Ground-state bootstrap of a double well coupled to a harmonic mode

On the whole of ℝ², with ħ = 1, H = ½(p_x² + p_y²) + V and
  V = 0.25(x² − 1)² − 0.25x + 0.5(y − x)².
Bound the ground energy E₀ on both sides.

Bounds, including derived ones, are rounded outwards (lower ones down, upper ones up). Widths, growth factors and percentages come from the printed numbers, and keep two significant digits.

Expanded, V = 0.25x⁴ − xy + 0.5y² − 0.25x + 0.25. The partial derivatives of V are
  V_x = x³ − y − 0.25
  V_y = −x + y
Stationarity, ⟨[H, O]⟩ = 0, gives
  O = xp_x: ⟨p_x²⟩ = ⟨x⁴⟩ − ⟨xy⟩ − 0.25⟨x⟩
  O = yp_y: ⟨p_y²⟩ = −⟨xy⟩ + ⟨y²⟩
  O = p_x: ⟨x³⟩ − ⟨y⟩ − 0.25 = 0
  O = p_y: −⟨x⟩ + ⟨y⟩ = 0
So E₀ = ⟨ε⟩, with ε = 0.75x⁴ − 2xy + y² − 0.375x + 0.25.

Every state has ⟨O†O⟩ ≥ 0, and the ground state also has ⟨O†[H, O]⟩ ≥ 0, as O cannot lower its energy. For O = ∂_x + W, with a polynomial W, these are ⟨P⟩ ≥ 0 and ⟨N⟩ ≥ 0, where
  P = xV_x + W² − W_x, N = ½V_xx − 2WV_x + 0.5|∇W|², and likewise in the other variables.

From below:
  O = ∂_x − 0.29 + 0.82x − 0.58y + 0.23x²: P₁ = 1.0529x⁴ + 0.3772x³ − 0.2668x²y + 0.539x² − 1.9512xy + 0.3364y² − 1.1856x + 0.3364y − 0.7359
  O = ∂_y − 0.21 − 0.62x + 0.79y + 0.17x²: P₂ = 0.0289x⁴ − 0.2108x³ + 0.2686x²y + 0.313x² − 1.9796xy + 1.6241y² + 0.2604x − 0.3318y − 0.7459
  ε − 0.5P₁ − 0.5P₂ = 0.2091x⁴ − 0.0832x³ − 0.0009x²y − 0.426x² − 0.0346xy + 0.01975y² + 0.0876x − 0.0023y + 0.9909
This equals 0.74 + vᵀGv, where the positive pivots of G's Gaussian elimination show that it is a sum of squares:
  v = (y, x², x, 1), G = [0.01975, −0.00045, −0.0173, −0.00115; −0.00045, 0.2091, −0.0416, −0.226; −0.0173, −0.0416, 0.026, 0.0438; −0.00115, −0.226, 0.0438, 0.2509], pivots ≈ 0.020, 0.21, 0.0024, 0.0037
Hence E₀ ≥ 0.74.

Give weight 1 to x and weight 2 to y and each momentum. Both conditions, for all O up to a total weight, and stationarity, for products of two such O, form a semidefinite program in the moments. Its least and greatest ⟨H⟩ bound E₀, and its duals are checked exactly. The width between the bounds is relative to the zero-point energy, E₀ − min V ≈ 1.23.

constraints | free moments | lower | upper | width | seconds
⟨V⟩ with position moments only | 8 | −0.2641 | none | — | 0.009
weight 2, without ⟨O†[H, O]⟩ ≥ 0 | 6 | 0.76 | none | — | 0.01
weight 2 (6 operators) | 7 | 0.76 | 1.23 | 0.38 | 0.02
weight 3 (10 operators) | 15 | 0.956 | 1.020 | 0.052 | 0.04
weight 4 (20 operators) | 24 | 0.967194 | 0.96740 | 1.7×10⁻⁴ | 0.1
weight 5 (30 operators) | 42 | 0.96723305 | 0.9672356 | 2.1×10⁻⁶ | 0.3
weight 6 (50 operators) | 55 | 0.96723399 | 0.96723400 | 8.1×10⁻⁹ | 1

Trial states give E₀ ≤ 1.08 (Hartree product) and E₀ ≤ 0.96723400 (44 oscillator states a variable). The bootstrap's upper bound passes the first at weight 3.

With constraints left out at weight 4, each bound's distance from the opposite end of the best interval, [0.96723399, 0.96723400], grows by the factor in brackets:

restriction | lower | upper
momenta appear in no product | 0.953 (×360) | 1.20 (×1400)
no product of two momenta | 0.96673 (×13) | 0.9711 (×23)
no O above weight 2 mixes variables | 0.96656 (×17) | 0.986 (×110)
⟨O†O⟩ only without momenta | 0.69 (×6900) | 1.033 (×400)
⟨O†O⟩ only to weight 3 | 0.96680 (×11) | 0.981 (×83)

The same constraints bound other means. The further columns are uncertified.

mean of | certified at weight 4 | a loose optimum at weight 2, without ⟨O†[H, O]⟩ ≥ 0 | Hartree product state
x | [0.4766, 0.4779] | 0.11 | 0.63
y | [0.4766, 0.4779] | 0.11 | 0.63
x² | [0.75370, 0.75468] | 1.11 | 0.76
y² | [0.95875, 0.95965] | 1.22 | 0.90
xy | [0.51879, 0.51972] | 0.82 | 0.40
x⁴ | [1.3002, 1.3016] | 1.29 | 1.28
p_x² | [0.66204, 0.66248] | 0.44 | 0.72

The covariance of x and y is in [0.2904, 0.2926], so they are correlated. A Gaussian with variances 0.34 and 0.5, centred at (0.62, 0.62), gives E₀ ≤ 1.091, above the best upper bound by 10% of the zero-point energy. The harmonic approximation min V + ½Σω, with min V ≈ −0.264 and ω ≈ 0.82, 2.00, gives 1.146, which is provably too high.